Casimir bounds for Ni₁₄ as a 14-site fragment of the face-centred cubic lattice

All 14 sites are Ni²⁺ (s = 1). H = Σ J Sᵢ·Sⱼ over 29 bonds (model values, cm⁻¹):
J = 20 on 1–9, 2–10, 3–5, 4–6, 5–9, 6–10, 7–12, 8–13, 9–11, 9–12, 9–14, 10–11, 10–13, 10–14
J = −8 on 1–3, 1–7, 2–4, 2–8, 3–7, 3–9, 4–8, 4–10, 5–11, 6–11, 7–9, 8–10, 11–14, 12–14, 13–14
Bound E₀, the lowest of its 4,782,969 energies, by splitting H into solvable pieces.

Bounds, including those in the coupled state's steps, are rounded outwards (lower ones down, upper ones up). Gaps, the slack and its shares come from the printed numbers.

If H is a sum of pieces, E₀ is at least the sum of their lowest eigenvalues. S(A) sums the spins on the sites A, so S(A)² = Σ s(s+1) + 2Σ Sᵢ·Sⱼ. Two such spins of sizes a and b, coupled to c (written a ⊗ b → c), have S(A)·S(B) = [c(c+1) − a(a+1) − b(b+1)]/2. Images are under the 4 symmetries generated by (1 2)(3 4)(5 6)(7 8)(9 10)(12 13) and (3 7)(4 8)(5 12)(6 13)(11 14).

Minimizing each bond, E₀ ≥ −15×8×1×1 − 14×20×1×(1 + 1) = −680. That would need S₉·S(1,5,11,12,14) = −5×2 = −10, below its minimum −6.

A star is a site with some of its neighbours. A linear program shares the couplings among stars:
  20 S₉·S(1,5,11,12,14) ≥ −20×1×(5 + 1) = −120; likewise S₁₀·S(2,6,11,13,14)
  −8 S₁·S₃ ≥ −8×1×1 = −8; likewise S₁·S₇, S₂·S₄ and S₂·S₈
  20 S₃·S₅ ≥ −20×1×(1 + 1) = −40; likewise S₄·S₆, S₇·S₁₂ and S₈·S₁₃
  −8 S₃·S₇ ≥ −8×1×1 = −8; likewise S₄·S₈
  −8 S₃·S₉ ≥ −8×1×1 = −8; likewise S₄·S₁₀, S₇·S₉ and S₈·S₁₀
  −8 S₅·S₁₁ ≥ −8×1×1 = −8; likewise S₆·S₁₁, S₁₂·S₁₄ and S₁₃·S₁₄
  −8 S₁₁·S₁₄ ≥ −8×1×1 = −8
So E₀ ≥ −2×120 − 4×8 − 4×40 − 2×8 − 4×8 − 4×8 − 8 = −520. Triangles and tetrahedra such as S(1,3,7,9)² gain nothing. Bicliques such as S(3,9)·S(1,5,7) gain nothing.

S(A)², S(B)² and S(A)·S(B) commute, so mixed pieces are solvable too, bonded or not:
  20 S₉·S(1,5,11,12,14) + 2.5 S(1,5,11,12,14)² is least at 1 ⊗ 4 → 3: 20×(−5) + 2.5×20 = −50 [2 images]
  −2.5 S(11,14)·S(1,3,5,12) − 2.25 S(11,14)² + 1.25 S(1,3,5,12)² is least at 2 ⊗ 2 → 4: −2.5×4 − 2.25×6 + 1.25×6 = −16 [4 images]
  −2.5 S(1,3)·S(7,12) − 0.25 S(1,3)² + 2.5 S(7,12)² is least at 2 ⊗ 1 → 3: −2.5×2 − 0.25×6 + 2.5×2 = −1.5 [4 images]
  2.5 S₃·S(5,11,14) ≥ −2.5×1×(3 + 1) = −10; likewise S₄·S(6,11,14), S₇·S(11,12,14) and S₈·S(11,13,14)
  −7.5 S₁·S(3,5) + 5 S(3,5)² is least at 1 ⊗ 0 → 1: −7.5×0 + 5×0 = 0 [4 images]
  −3 S₃·S₇ ≥ −3×1×1 = −3; likewise S₄·S₈
  −8 S₃·S₉ ≥ −8×1×1 = −8; likewise S₄·S₁₀, S₇·S₉ and S₈·S₁₀
  −8 S₅·S₁₁ ≥ −8×1×1 = −8; likewise S₆·S₁₁, S₁₂·S₁₄ and S₁₃·S₁₄
  −10 S₅·S₁₂ ≥ −10×1×1 = −10; likewise S₆·S₁₃
Pairs in several pieces get their full J: 2.5 − 0.5 − 2.5 − 7.5 = −8 on 1–3; 5 + 2×2.5 − 2.5 − 7.5 = 0 on 1–5; 5 − 2×2.5 = 0 on 1–11, 5–14; 10 + 5 + 2×2.5 = 20 on 3–5; −2×2.5 − 3 = −8 on 3–7; 2.5 − 2.5 = 0 on 3–11, 3–12, 3–14; 5 − 2×2.5 − 8 = −8 on 5–11; 5 + 2×2.5 − 10 = 0 on 5–12; 2×5 − 4×4.5 = −8 on 11–14 (and pairs equivalent by symmetry). Subtract the squares' s(s+1) terms, 85×2 = 170. So E₀ ≥ −2×50 − 4×16 − 4×1.5 − 4×10 − 2×3 − 4×8 − 4×8 − 2×10 − 170 = −470.

Any state's mean energy bounds E₀ from above. A collinear state with 3, 4, 7, 8, 9, 10 down frustrates 1–3, 1–7, 2–4, 2–8 and gives −14×20 − 11×8 + 4×8 = −336. In a coupled state Sᵢ acts as gᵢS(A) (projection theorem), with g = 1 at first. Joining A to B adds the energy K times the product S(A)·S(B), where K = Σ J gᵢgⱼ over the bonds between them:
  Align S(3,7) to 2: g = 1/2, inner bonds −8×1 = −8.
  Align S(4,8) to 2: g = 1/2, inner bonds −8×1 = −8.
  Align S(5,12) to 2: g = 1/2.
  Align S(6,11,13,14) to 4: g = 1/4, inner bonds −3×8×1 = −24.
  S(4,8) with S(6,11,13,14), 2 ⊗ 4 → 2: product (6 − 6 − 20)/2 = −10, K = 2×20×(1/4)×(1/2) = 5, energy −50; g scales by (6 − 10)/6 = −2/3 and 5/3.
  S₂ with S(4,6,8,11,13,14), 1 ⊗ 2 → 3: product (12 − 2 − 6)/2 = 2, K = −2×8×(−1/3) = 16/3, energy 32/3; g scales by (2 + 2)/12 = 1/3 and 2/3.
  S(2,4,6,8,11,13,14) with S₁₀, 3 ⊗ 1 → 2: product (6 − 12 − 2)/2 = −4, K = 20×(1/3) − 2×8×(−2/9) + 4×20×(5/18) = 292/9, energy −1168/9; g scales by (12 − 4)/6 = 4/3 and −1/3.
  S(2,4,6,8,10,11,13,14) with S(5,12), 2 ⊗ 2 → 4: product (20 − 6 − 6)/2 = 4, K = −2×8×(10/27)×(1/2) = −80/27, energy −320/27; g scales by 1/2 and 1/2.
  S(2,4,5,6,8,10…14) with S(3,7), 4 ⊗ 2 → 2: product (6 − 20 − 6)/2 = −10, K = 2×20×(1/4)×(1/2) = 5, energy −50; g scales by (20 − 10)/6 = 5/3 and −2/3.
  S₁ with S(2…8,10…14), 1 ⊗ 2 → 3: product (12 − 2 − 6)/2 = 2, K = −2×8×(−1/3) = 16/3, energy 32/3; g scales by (2 + 2)/12 = 1/3 and 2/3.
  S(1…8,10…14) with S₉, 3 ⊗ 1 → 2: product (6 − 12 − 2)/2 = −4, K = 20×(1/3) − 2×8×(−2/9) + 2×20×(5/18) + 2×20×(50/243) = 7184/243, energy < −118.255.
So E₀ ≤ −2×8 − 24 − 2×50 + 2×32/3 − 1168/9 − 320/27 − 118.255 < −378.55, with S = 2.

method | certified E₀ | relative gap to −413.69
29 bonds | ≥ −680.00 | 64%
+ 360 stars | ≥ −520.00 | 26%
+ 20 triangles and tetrahedra | ≥ −520.00 | 26%
+ 27 bicliques | ≥ −520.00 | 26%
30 pieces as above | ≥ −470.00 | 14%
best mixed pieces found on pairs, ≤ 6 connected sites, stars or bicliques (0.4 s) | ≥ −467.12 | 13%
SDP, ⟨O†O⟩ ≥ 0 for O linear in the spins (29 moments, <0.1 s) | ≥ −676.40 | 64%
SDP, O quadratic (1137 moments, 2 s) | ≥ −419.02 | 1.3%
collinear | ≤ −336.00 | 19%
coupled | ≤ −378.55 | 8.5%
matrix-product state (80 multiplets kept, S = 2, 2 s) | ≤ −413.69 | 0

Uncertified ⟨Sᵢ·Sⱼ⟩, averaged over images, in the matrix-product state (coupled state in brackets): −0.368 (−0.667) on 1–3, −0.944 (−1.333) on 1–9, −1.624 (−1.250) on 3–5, 0.820 (1.000) on 3–7, 0.857 (0.889) on 3–9, −1.080 (−1.111) on 5–9, 0.860 (0.870) on 5–11, −1.192 (−0.967) on 9–11, 0.998 (1.000) on 11–14. The last split's slack, −413.69 + 470 = 56.31, divides among its pieces by how far their means in that state (from unrounded correlations) exceed their minima:
piece | mean | minimum | share with images
−7.5 S₁·S(3,5) + 5 S(3,5)² | 2.85 | 0 | 20%
−2.5 S(1,3)·S(7,12) − 0.25 S(1,3)² + 2.5 S(7,12)² | 0.95 | −1.5 | 17%
−2.5 S(11,14)·S(1,3,5,12) − 2.25 S(11,14)² + 1.25 S(1,3,5,12)² | −13.66 | −16 | 17%
20 S₉·S(1,5,11,12,14) + 2.5 S(1,5,11,12,14)² | −46.4 | −50 | 13%
2.5 S₃·S(5,11,14) | −8.8 | −10 | 9%
−8 S₃·S₉ | −6.86 | −8 | 8%
−8 S₅·S₁₁ | −6.9 | −8 | 8%
−10 S₅·S₁₂ | −8.2 | −10 | 6%
−3 S₃·S₇ | −2.46 | −3 | 2%